Bounds on the lowest ²B₂ and ⁴B₂ levels of Be₃⁹⁺ (isosceles triangle with apex angle 90°, R = 1.25 bohr)

Three electrons move in the continuum around fixed nuclei: Be(1) and Be(3) are each a distance R from Be(2), at an angle of 90°, where R = 1.25. In atomic units Ĥ = h₁ + h₂ + h₃ + 1/r₁₂ + 1/r₁₃ + 1/r₂₃, with h = −∇²/2 − 4/r_Be(1) − 4/r_Be(2) − 4/r_Be(3). Energies omit the nuclear repulsion, 2·16/1.25 + 16/1.7678 ≈ 34.651. The point group is C2v, with Be(1) at (0, 0.88, −0.29), Be(2) at (0, 0, 0.59) and Be(3) at (0, −0.88, −0.29). In each of the sectors ²B₂ (transforming like y) and ⁴B₂, the levels are E₀ ≤ E₁ ≤ …, with each multiplet counted once. Enclose E₀.

Bounds are rounded outwards (lower ones and ρ down, upper ones up). Percentage gaps come from the printed numbers.

The simplest bound unites the centres. With the hydrogen-like g_A = −∇²/2 − 12/r_A, h = (1/3)g_Be(1) + (1/3)g_Be(2) + (1/3)g_Be(3), so dropping the repulsion and filling each g's shells gives at least −162 for doublets (1s² 2s) and −108 for quartets (1s 2s 2p). The states of h below −3.67 are counted by the eigenvalues above 1 of its Birman–Schwinger kernel. Expanding that in 1950 Sturmians, with a bound on the rest, shows that eigenvalue number 26 is at most 0.983, so there are only 25: 11×a₁ + 6×b₂ + 5×b₁ + 3×a₂. Gaussian orbitals |i⟩ approximate those, and 2×b₁ + 4×b₂ + 5×a₁ + a₂ more allow for correlation. Bounds on their residuals prove h ≥ Σ eᵢ|i⟩⟨i| − 3.67(1 − P), where P projects on all 37. These are the main ones used below, with their radius about the centre of charge, their mean inverse distance from each kind of centre (which shows where they sit) and their e:

orbital | √⟨r²⟩ | ⟨1/r_Be(1)⟩ | ⟨1/r_Be(2)⟩ | e
1a₁ | 0.726 | 1.06 | 3.30 | −14.709
1b₂ | 0.986 | 2.30 | 0.83 | −13.477
2a₁ | 0.947 | 2.02 | 1.59 | −13.314
3a₁ | 0.904 | 1.16 | 1.19 | −8.211
1b₁ | 1.0 | 0.86 | 1.13 | −8.010
2b₂ | 1.1 | 0.97 | 1.29 | −7.553
4a₁ | 1.2 | 0.92 | 1.19 | −6.821

Without repulsion a configuration has its bare energy, the sum of its e. Bazley's projection restores part of the repulsion: by Cauchy–Schwarz, 1/r₁₂ is at least the operator that is (Q r₁₂ Q)⁻¹ on a set Q of orbital pairs and 0 elsewhere. One use of it is to split Ĥ into pairs, as half the sum of hᵢ + hⱼ + 2/rᵢⱼ. Each term is then above −26.641 (³B₂) as a triplet and −26.960 (¹A₁) as a singlet. That gives (3/4)(−26.641 − 26.960) ≥ −40.201 for doublets, which have on average 3/2 pairs of each kind, and (3/2)(−26.641) ≥ −39.962 for quartets, whose three pairs are all triplets. With the three projected repulsions kept together, a state with an electron outside P is only known to lie above the other two electrons' bound plus that electron's −3.67. That is a ceiling on the bounds, at −27.975 − 3.67 = −31.645 for doublets and −27.400 − 3.67 = −31.070 for quartets. With all pairs in Q, the sectors with the lowest bounds are:

sector | lowest configuration | bare | configurations | E₀ ≥
²B₂ | (1a₁)² 1b₂ | −14.709 − 14.709 − 13.477 = −42.895 | 4436 | −39.803
²A₁ | (1a₁)² 2a₁ | −14.709 − 14.709 − 13.314 = −42.732 | 4560 | −39.498
²B₁ | (1a₁)² 1b₁ | −14.709 − 14.709 − 8.010 = −37.428 | 3996 | −34.182
²A₂ | 1a₁ 1b₂ 1b₁ | −14.709 − 13.477 − 8.010 = −36.196 | 3880 | −33.613
⁴B₂ | 1a₁ 1b₂ 2a₁ | −14.709 − 13.477 − 13.314 = −41.500 | 2038 | −39.238
⁴A₂ | 1a₁ 1b₂ 1b₁ | −14.709 − 13.477 − 8.010 = −36.196 | 1868 | −33.700
⁴A₁ | 1a₁ 2a₁ 3a₁ | −14.709 − 13.314 − 8.211 = −36.234 | 1992 | −33.552
⁴B₁ | 1a₁ 2a₁ 1b₁ | −14.709 − 13.314 − 8.010 = −36.033 | 1872 | −33.453

The next bare energies in ²B₂ are 1a₁ 1b₂ 2a₁ at −41.500, 1b₂ (2a₁)² at −40.105 and (1a₁)² 2b₂ at −36.971. The next bare energies in ⁴B₂ are 1a₁ 1b₂ 3a₁ at −36.397, 1a₁ 2a₁ 2b₂ at −35.576 and 1a₁ 1b₂ 4a₁ at −35.007. With Q limited to pairs of the lowest orbitals (43 s in all), the ceiling and the first two levels' bounds are:

orbitals | ²B₂ ceiling | E₀ ≥ | E₁ ≥ | ⁴B₂ ceiling | E₀ ≥ | E₁ ≥
2 | −31.772 | −40.764 | −40.605 | −31.694 | −40.764 | −35.661
3 | −31.738 | −39.978 | −38.647 | −31.114 | −39.358 | −35.656
4 | −31.732 | −39.957 | −38.629 | −31.105 | −39.341 | −34.783
6 | −31.723 | −39.933 | −38.603 | −31.095 | −39.318 | −34.247
9 | −31.703 | −39.907 | −38.543 | −31.091 | −39.301 | −33.929
13 | −31.699 | −39.888 | −38.502 | −31.085 | −39.281 | −33.868
25 | −31.690 | −39.873 | −38.477 | −31.082 | −39.273 | −33.834
31 | −31.681 | −39.849 | −38.417 | −31.075 | −39.250 | −33.791
37 | −31.645 | −39.803 | −38.318 | −31.070 | −39.238 | −33.758

For a normalized ψ of K symmetrized correlated Gaussians, λ = ⟨Ĥ⟩ is an upper bound and r = (Ĥ − λ)ψ is the residual. If λ < ρ ≤ E₁, then (Ĥ − E₀)(Ĥ − ρ) ≥ 0, which gives Temple's E₀ ≥ λ − ‖r‖²/(ρ − λ). Even with half its kinetic energy, h is certified to stay above −27. So with T the electrons' kinetic energy and any s > 0, Ĥ + c ≥ (T + s)/2 for c = 81 + s/2. Dividing the product by Ĥ + c discounts the residual's short wavelengths, and gives the weighted bound E₀ ≥ λ − μ(ρ + c)/(ρ − λ) for a certified μ ≥ 2⟨r|(T + s)⁻¹|r⟩. Both norms are rounded up far enough to cover the rounding of λ.

²B₂ has ρ = −38.32, s = 20 and c = 91:

K | λ | ‖r‖² | μ | Temple's bound | weighted bound | seconds
4 | −38.698 | 193 | 1.19 | −549.3 | −204.543 | 0.2
8 | −39.238 | 144 | 0.578 | −196.2 | −72.407 | 0.5
16 | −39.547 | 120 | 0.274 | −137.4 | −51.311 | 1.4
32 | −39.662 | 70.4 | 0.0990 | −92.2 | −43.549 | 3.8
64 | −39.703 | 40.2 | 0.0249 | −68.8 | −40.652 | 18
128 | −39.713 | 21.9 | 0.00610 | −55.5 | −39.944 | 62
256 | −39.7158 | 11.6 | 0.00128 | −48.03 | −39.7642 | 250

In the last row ρ − λ = 1.3958, so the weighted bound subtracts 0.00128·52.68/1.3958 ≤ 0.0484.

⁴B₂ has ρ = −33.76, s = 20 and c = 91:

K | λ | ‖r‖² | μ | Temple's bound | weighted bound | seconds
2 | −37.664 | 214 | 2.02 | −92.5 | −67.282 | 0.2
4 | −38.775 | 169 | 0.711 | −72.5 | −46.891 | 0.3
8 | −39.088 | 118 | 0.198 | −61.3 | −41.216 | 0.7
16 | −39.172 | 57.3 | 0.0471 | −49.8 | −39.671 | 1.8
32 | −39.192 | 36.1 | 0.0112 | −45.84 | −39.311 | 5.8
64 | −39.1972 | 16.9 | 0.00263 | −42.31 | −39.2249 | 19
128 | −39.19823 | 9.93 | 0.000587 | −41.03 | −39.20441 | 75

In the last row ρ − λ = 5.43823, so the weighted bound subtracts 0.000587·57.24/5.43823 ≤ 0.00618.

Here are the lower bounds together. In brackets is each one's gap to the best upper bound, relative to the ionization energy (the ion's ground energy, from a separate trial function, less this level's upper bound: −27.908 + 39.715 = 11.807 for ²B₂) and the mean electron repulsion (2.251 for ⁴B₂).

method | ²B₂ | ⁴B₂
united centres | −162 (1036%) | −108 (3056%)
bare | −42.895 (27%) | −41.500 (102%)
pairs | −40.201 (4.1%) | −39.962 (34%)
Bazley, 37 orbitals | −39.803 (0.74%) | −39.238 (1.8%)
Temple | −48.03 (70%) | −41.03 (81%)
weighted | −39.7642 (0.41%) | −39.20441 (0.27%)
E₀ ∈ | [−39.7642, −39.7158] | [−39.20441, −39.19823]

⁴B₂ − ²B₂ is in [0.51139, 0.56597], and the first row whose bound on ⁴B₂ proves that order is "Bazley, 37 orbitals". Adding at least 34.650 for the centres puts ²B₂ above −5.115, at least 18.885 above separated ground-state Be³⁺ + Be³⁺ + Be³⁺ (−8 − 8 − 8 = −24). Adding at least 34.650 for the centres puts ⁴B₂ above −4.555, at least 19.445 above separated ground-state Be³⁺ + Be³⁺ + Be³⁺. The lowest doublet is ²B₂, as the same methods give ²A₁ ≥ −39.498, ²B₁ ≥ −34.182 and ²A₂ ≥ −33.613. The lowest quartet is ⁴B₂, as the same methods give ⁴A₂ ≥ −33.700, ⁴A₁ ≥ −33.552 and ⁴B₁ ≥ −33.453. The last trial functions have these means, which are not bounds (Σ runs over the electrons or their pairs, and equivalent centres are averaged):

state | kinetic energy | r₁₂ | Σ1/rᵢⱼ | Σ1/r_Be(1) | Σ1/r_Be(2)
²B₂ | 21.793 | 1.35 | 2.672 | 5.099 | 5.847
⁴B₂ | 24.492 | 1.46 | 2.251 | 5.394 | 5.698